The C1–C3 spin correlation in divinyl ketone from density matrices under an energy cap

Divinyl ketone, C₅H₆O, is the planar all-trans zigzag CH₂–CH–C(O)–CH–CH₂, numbered 1 to 5 in that order, with O6 on C3. Its chain bonds lie in the yz plane at ±30° to +y, with the even atoms towards +z, and all its angles are 120°. Its bonds, and their symmetric copies, are C1–C2 = 1.34, C2–C3 = 1.50, C3–O6 = 1.22 and C–H = 1.09 Å. Ĥ is the Coulomb Hamiltonian of 6 π electrons (38 more are frozen) in 6 orbitals: π₁² π₂² π₃² of Hartree–Fock (RHF) in cc-pVDZ, and the 3 virtual π combinations closest to the STO-3G space. Its rounded integrals define a finite-basis problem, not the continuum one. Energies are in mEh, with totals counted from E(RHF) = −267.671 Eh. The Fock levels are π₁ −544 (45% on O6), π₂ −385 (26% each on C2 and C4), π₃ −379 (24% on O6), π₄ 161 (28% on C3), π₅ 276 (26% each on C1 and C5) and π₆ 402 (35% on C3). Percentages are uncertified weights of orbitals on atoms and, below, of vectors in excitations i → a of the RHF determinant (only the largest are listed).

ψ is the lowest of 95 ¹A₁ states (in C₂v), and A is the C1–C3 spin correlation, the scalar product of the π spins on the two atoms, averaged over its C₂v images. Operators are projected on these states. Atomic orbitals are the valence STO-3G functions, projected on the active orbitals and Löwdin-orthogonalized. Enclose ⟨A⟩ in ψ by semidefinite programs over the 204 elements of the one- and two-electron density matrices, given the electron number N, the spin S and an upper bound U on the energy. Bounds are rounded outwards. Widths are taken from the printed bounds; other table entries, intermediate steps and diagnostics use unrounded values.

On the ¹A₁ states, verified factorizations give A₋ = −0.5 ≤ A ≤ A₊ = 0.25. Every state has ⟨O†O⟩ ≥ 0 for O ~ aa (D), a†a† (Q) and a†a (G), and ⟨O†O + OO†⟩ ≥ 0 for aaa (T1) and a†aa (T2). For O ~ a†a that keep its spin and spatial symmetry, the eigenstate ψ also obeys 7 Brillouin equations ⟨[Ĥ, O]⟩ = 0 (B) and, being the lowest, stability, ⟨[O†, [Ĥ, O]]⟩ ≥ 0 (St). So ⟨A⟩ lies between the extremes of A over all density matrices that pass these tests and have ⟨Ĥ⟩ ≤ U; no gap is needed. With U = −76.79, from full CI, verified dual solutions give these intervals, whose widths are in units of 0.0175, the distance from RHF's −0.0072 to the uncertified true 0.0103:
conditions | largest block | seconds | energy ≥ | ⟨A⟩ | width
D and occupations ≤ 2 | 13 | 0.25 | −981 | [−1.226, 0.648] | 110
DQ | 13 | 0.40 | −135 | [−0.185, 0.278] | 26
DQG | 20 | 0.75 | −79.6 | [−0.016, 0.047] | 3.6
DQG + B | 20 | 0.68 | −79.6 | [−0.016, 0.047] | 3.6
DQG + T1 + T2 | 112 | 7.6 | −76.820 | [0.0074, 0.0132] | 0.33
DQG + T1 + T2 + B | 112 | 8.0 | −76.820 | [0.0074, 0.0132] | 0.33

B removes under 3% of the DQG width. It cannot raise the energy bound, since the relaxed set is closed under orbital rotations. T1 and T2 take the distance from that bound to U from 2.81 to 0.03, for which a square-root law predicts a width of 0.063×√(0.03/2.81) ≈ 0.0065; it is 0.0058. Keeping occupations between 0 and 2, DQG + B gives [−0.037, 0.055] without D, [−0.029, 0.054] without Q and [−0.184, 0.274] without G.

On states of this N and S, with the squares O†O sorted by O's spin, the DQG certificates read, with rounded multipliers, A + 0.016 ⪰ 0.00805(U − Ĥ) + squares, whose mean in ψ includes 36% from singlet G, 30% from triplet G and 17% from singlet D; and 0.047 − A ⪰ 0.00442(U − Ĥ) + squares, whose mean in ψ includes 36% from triplet G, 25% from singlet G and 21% from singlet Q. DQG's extreme one-electron density matrices (uncertified) differ most in:
element | at the minimum | in ψ | at the maximum
π₁–π₄ | 0.013 | 0.024 | 0.062
π₄ | 0.088 | 0.092 | 0.119
π₃ | 1.926 | 1.920 | 1.896
π₁–π₆ | 0.039 | 0.025 | 0.013
The minimum has |⟨[Ĥ, O]⟩| = 8.5 for the rotation of π₁ into π₆, and a violated doublet T2 condition, led by a†(π₃) a(π₄) a(π₁). The maximum has |⟨[Ĥ, O]⟩| = 14 for the rotation of π₃ into π₄, and a violated doublet T2 condition, led by a†(π₅) a(π₁) a(π₆).

Looser caps give these intervals, beside the extremes over genuine states under the same cap:
cap U | all ¹A₁ states (uncertified) | DQG | DQG + B | DQG + B + St
none | – | [−0.613, A₊] | [−0.613, A₊] | [−0.613, A₊]
0 (RHF) | [−0.172, 0.128] | [−0.193, 0.141] | [−0.189, 0.140] | [−0.189, 0.140]
−72.0 (CISD) | [−0.029, 0.045] | [−0.043, 0.063] | [−0.042, 0.062] | [−0.042, 0.062]
−76.79 (full CI) | [0.0088, 0.0118] | [−0.016, 0.047] | [−0.016, 0.047] | [−0.016, 0.047]

The RHF value, −0.00718, is first excluded by DQG + T1 + T2, and that proves that correlation in this space raises ⟨A⟩ by 0.0145 to 0.0204. ⟨A⟩ is positive, as DQG + T1 + T2 is the first to prove; RHF has it wrong.